Ising model on the edge-decorated honeycomb lattice: how to share the energy among clusters

The infinite edge-decorated honeycomb lattice has sites (2,0), (0,2) of type A and (3,0), (1,1), (0,3) of type B, repeated with periods (2,2) and (−2,4), with metric R² = x² + xy + y². Each site has a spin σ = ±1, and H = Σ J σᵢσⱼ, counting each pair once, with couplings labelled by symmetry class.

class | R² | example | pairs per site
1 | 1 | (2,0) to (1,1), A–B | 6/5
2 | 3 | (3,0) to (1,1), B–B | 6/5
3 | 4 | (2,0) to (0,2), A–A | 3/5

Bound the ground-state energy per site, E₀, for (J₁, J₂, J₃) = (3, 1, 1), (5, 2, 3) and (−10, 3, 9).

With spatial averages C = ⟨σᵢσⱼ⟩, the energy per site is E = (6/5)J₁C₁ + (6/5)J₂C₂ + (3/5)J₃C₃. If a cluster's energy ε averages to E over its symmetry images, then E₀ ≥ min ε. Equal shares divide each coefficient by the number of such terms in the cluster. Optimized shares, from a linear program, move weight between terms that are congruent under the lattice's symmetries. Consistent marginals also allow differences of congruent products that are not in H, which average to zero too. Every bound is checked exactly on all states. The clusters need not be nested, and a site's letter also stands for its value.

sites | cluster | terms in C₁, C₂, C₃ | states up to symmetry
4 | a (2,−1), b (2,0), c (3,0), d (0,2) | 2, 1, 1 | 12
7 | a (2,−2), b (2,−1), c (2,0), d (3,0), e (4,0), f (1,1), g (0,2) | 6, 3, 3 | 40
9 | a (2,−2), b (2,−1), c (2,0), d (3,0), e (4,0), f (1,1), g (−1,2), k (0,2), l (0,3) | 8, 6, 3 | 288
12 | a (2,0), b (3,0), c (4,0), d (1,1), e (4,1), f (0,2), g (4,2), k (0,3), l (3,3), m (0,4), o (1,4), p (2,4) | 12, 6, 6 | 414

The 7-site cluster can be checked by hand. The table below lists its states up to symmetry and a flip of all spins, with their sums of the terms in C₁, C₂, C₃, and their energies.
For (3, 1, 1), equal shares for (C₁, C₂, C₃) are (3/5, 2/5, 1/5), which gives ε₁ ≥ −13/5. Adding −(2/5)(ab + de + fg) + (2/5)(bc + cd + cf), which averages to 0, gives ε₁′ ≥ −9/5.
For (5, 2, 3), equal shares are (1, 4/5, 3/5), which gives ε₂ ≥ −21/5. Adding −(2/5)(ab + de + fg) + (2/5)(bc + cd + cf), which averages to 0, gives ε₂′ ≥ −17/5.
For (−10, 3, 9), equal shares are (−2, 6/5, 9/5), which gives ε₃ ≥ −37/5. Adding (1/5)(ab + de + fg) − (1/5)(bc + cd + cf), which averages to 0, gives ε₃′ ≥ −7.

abcdefg | sums of its terms | 5ε₁ | 5ε₁′ | 5ε₂ | 5ε₂′ | 5ε₃ | 5ε₃′
+++++++ | 6, 3, 3 | 27 | 27 | 51 | 51 | −15 | −15
++++++− | 4, 3, 1 | 19 | 23 | 35 | 39 | −13 | −15
+++++−+ | 2, −1, 3 | 7 | 7 | 15 | 15 | 1 | 1
+++++−− | 4, −1, 1 | 11 | 7 | 19 | 15 | −37 | −35
++++−+− | 2, 3, −1 | 11 | 19 | 19 | 27 | −11 | −15
++++−−+ | 0, −1, 1 | −1 | 3 | −1 | 3 | 3 | 1
++++−−− | 2, −1, −1 | 3 | 3 | 3 | 3 | −35 | −35
+++−+−+ | −2, −1, 3 | −5 | −5 | −5 | −5 | 41 | 41
+++−+−− | 0, −1, 1 | −1 | −5 | −1 | −5 | 3 | 5
+++−−−− | 2, −1, −1 | 3 | −5 | 3 | −5 | −35 | −31
++−++++ | 0, 3, −3 | 3 | −9 | 3 | −9 | −9 | −3
++−+++− | −2, 3, −1 | −1 | −9 | −1 | −9 | 29 | 33
++−++−+ | 0, −1, −3 | −5 | −9 | −13 | −17 | −33 | −31
++−+−+− | −4, 3, 1 | −5 | −9 | −5 | −9 | 67 | 69
++−+−−+ | −2, −1, −1 | −9 | −9 | −17 | −17 | 5 | 5
++−−+−+ | 0, −1, −3 | −5 | −1 | −13 | −9 | −33 | −35
+−++−+− | −2, −1, −1 | −9 | −1 | −17 | −9 | 5 | 1
+−++−−+ | −4, −1, 1 | −13 | −9 | −21 | −17 | 43 | 41
+−+−+−+ | −6, 3, 3 | −9 | −9 | −9 | −9 | 105 | 105
+−−−+−+ | 0, 3, −3 | 3 | 15 | 3 | 15 | −9 | −15

For (3, 1, 1), take σ = −1 on type A and σ = +1 on type B. Its moments (C₁, C₂, C₃) are (−1, 1, 1), so E₀ ≤ −9/5. The table gives a lowest state of each cluster under equal shares, and its lower bounds. Gaps, in brackets, are relative to the ordering energy (a uniformly random configuration’s energy minus this one’s), 9/5. Consistent marginals gain nothing over optimized shares on these clusters. An entry “same” repeats the bound to its left.

sites | lowest state | equal | optimized
4 | +−++ | −3 (67%) | same
7 | +−++−−+ | −13/5 (44%) | −9/5
9 | +−++−−+−+ | −12/5 (33%) | −9/5
12 | ++−−++++−−++ | −9/5 | same

So E₀ = −9/5. On 7 sites equal shares pick +−++−−+, which, averaged over the cluster's symmetries, gives ⟨bc⟩ = −1/3 but ⟨ab⟩ = −1, although these are congruent.

For (5, 2, 3), take σ = −1 only at (2,0), (4,1), (0,2), (0,3), (1,7), with periods (2,2), (6,−6) (10-site cell). Its moments are (−1/3, −1/3, −1/3), so E₀ ≤ −17/5. Gaps, in brackets, are relative to the ordering energy, 17/5. Consistent marginals gain nothing over optimized shares on these clusters.

sites | lowest state | equal | optimized
4 | +−++ | −27/5 (59%) | same
7 | +−++−−+ | −21/5 (24%) | −17/5
9 | +−++−−+−+ | −22/5 (29%) | −17/5
12 | ++−−−−++++−− | −21/5 (24%) | same

So E₀ = −17/5.

For (−10, 3, 9), take σ = −1 only where x + y ≡ 0, 1 mod 4 (10-site cell). Its moments are (1/3, −1/3, −1/3), so E₀ ≤ −7. Gaps, in brackets, are relative to the ordering energy, 7. Consistent marginals gain nothing over optimized shares on these clusters.

sites | lowest state | equal | optimized
4 | +++− | −69/5 (97%) | same
7 | +++++−− | −37/5 (5.7%) | −7
9 | ++−++−+++ | −48/5 (37%) | −7
12 | ++−−−−++++−− | −9 (29%) | same

So E₀ = −7.

The linear programs for the two largest clusters took 0.1 s on 9 sites and 0.1 s on 12 sites.